A moment bootstrap for the spinless model with two repulsions on the honeycomb lattice at n = 1/2

Spinless fermions move on an infinite two-dimensional lattice with sites A and B in each cell. Each cell's bonds, with the far end's cell offset in brackets, are of two types:
  α: A–B, B–A(1,0), B–A(0,1), with t = 1, V = 1
  β (farther pairs): A–A(1,0), B–B(1,0), A–A(0,1), B–B(0,1), A–A(1,−1), B–B(1,−1), with t = 0, V = 0.75
Each site has nine bonds.

  H = Σ_bonds [−t T_ij + V q_i q_j],

with T_ij = c†_i c_j + h.c. and q_i = n_i − ½. There are n = 1/2 fermions per site, or 1 per cell, and e is the ground-state energy per site. Which families of operators raise the lower bound on e most?

Bounds on e are rounded outwards (lower ones down, upper ones up), and a tiny safety margin can shift even round values. Gaps and percentages come from the rounded bounds.

For any operators O_a, the matrix ⟨O_a† O_b⟩ is positive semidefinite. The expectation values (moments) of a ground state averaged over the symmetries of H, particle–hole included, obey this. So the least energy of all symmetric moments that do, and that have the given density, is a lower bound, which a sum of squares certifies. Sites are named by position, so B10 is site B of cell (1,0). The equation of motion
  [c(A11), H] = −[c(B01) + c(B10) + c(B11)] + 0.75 [q(A01) + q(A02) + q(A10) + q(A12) + q(A20) + q(A21)] c(A11) + [q(B01) + q(B10) + q(B11)] c(A11)
suggests which O to try.

Positive density matrices on single bonds, kept throughout, give e ≥ −2.4376. At that optimum the amplitudes g = ⟨c†_i c_j⟩ around a site have Σg² = 3 × 0.500² + 6 × 0.000² ≈ 0.750, above Pauli's limit ⟨n⟩(1 − ⟨n⟩) = 0.500 × 0.500 ≈ 0.250. Operators are taken from windows: those of radius 0 to 2, counted in bonds, around the sites A00 B00 A01 A10 hold 4, 19 and 46 sites. Taking as O every c_i and c†_i in the largest window gives −1.7282. With windows of radius 0, 1 and 2 this bound is −1.8036, −1.7385 and −1.7282.

Upper bounds come from trial states. Uncorrelated sites, filled at random, have energy 0. A Hartree–Fock state with about equal densities on all sites gives e ≤ −0.8905. Separate strips holding 22/27 of the bonds, in matrix-product states of bond dimension 50, give e ≤ −0.8363. A gap is the distance from a lower bound to −0.8905, relative to the energy 0.8905 gained over the uncorrelated sites.

Each round now tries every remaining family and keeps the best. One-site operators fill the window of radius 2, and the others that of radius 1, which has 57 bonds. Here a pair i, j is a bond; a triple i, j, k is any three connected sites; l is two bonds from i. Adjoints are included. The 7-site ρ is the density matrix of the sites A00 B00 A01 B01 A10 B10 A11. A ground state also has ⟨[H, O]⟩ = 0, which is tried for number-conserving O of low degree whose equation needs no new moments. Trials above a size limit were skipped. Each entry is the rise of the rounded lower bound, in percent of the distance 0.8377 from −1.7282 to the upper bound, and 0 stands for anything under 0.05.
family | new moments at first | round 1 | round 2 | round 3
{n_i, c†_i c_j} | 169 | 93.4 | 1.6 | kept
c_i c_j | 54 | 71.4 | 0 | 0
q_i c_j | 210 | 93.9 | kept | kept
q_i q_j | 80 | 74.6 | 0 | 0
c_i c_j c_k | 884 | 74.6 | 0 | 0.1
c†_i c_l | 216 | 0 | 0 | not tried
c_i c_l | 124 | 0 | 0 | 0
q_i c_l | 470 | 68.7 | not tried | not tried
7-site ρ | 359 | 87.6 | 0.7 | 0.1
⟨[H, O]⟩ = 0 | 0 | no equations | 0 | 0
Most of what {n_i, c†_i c_j} offered in round 1 is also supplied by q_i c_j. Most of what 7-site ρ offered in round 1 is also supplied by q_i c_j.

In the ladder each row adds to those above it. The last columns are some uncertified means at one optimum. Sums and limits use their unrounded values.
added | moments | largest matrix | seconds for this solve alone | lower bound | gap | T_ij on α | q_i q_j on α | q_i q_j on β | Σg² | Pauli's limit
bonds only | 3 | 2 | <0.1 | −2.4376 | 174% | 1.000 | −0.250 | −0.250 | 0.750 | 0.250
c_i | 17 | 46 | <0.1 | −1.7282 | 94% | 0.527 | −0.250 | −0.250 | 0.208 | 0.250
q_i c_j | 227 | 160 | 0.6 | −0.9415 | 5.7% | 0.505 | −0.073 | −0.033 | 0.191 | 0.250
{n_i, c†_i c_j} | 382 | 161 | 1 | −0.9279 | 4.2% | 0.512 | −0.076 | −0.020 | 0.197 | 0.250
7-site ρ | 680 | 161 | 2 | −0.9269 | 4.1% | 0.512 | −0.075 | −0.020 | 0.197 | 0.250

From the bound −0.9269 after round 3, leaving out c_i costs 0.0251; q_i c_j costs 0.0171; {n_i, c†_i c_j} costs 0.0084; 7-site ρ costs 0.0010.

The gap 0.0364 of the best bound splits among the terms of H by the difference of their uncertified means:
term | coefficient per site | mean in the bound | in the best trial state | part of the gap
T_ij on α bonds | −1.5 | 0.5121 | 0.5248 | −0.0191
q_i q_j on α bonds | 1.5 | −0.0753 | −0.0689 | 0.0096
q_i q_j on β bonds | 2.25 | −0.0204 | 0.0000 | 0.0459

Result: −0.9269 ≤ e ≤ −0.8905, a gap of 4.1%.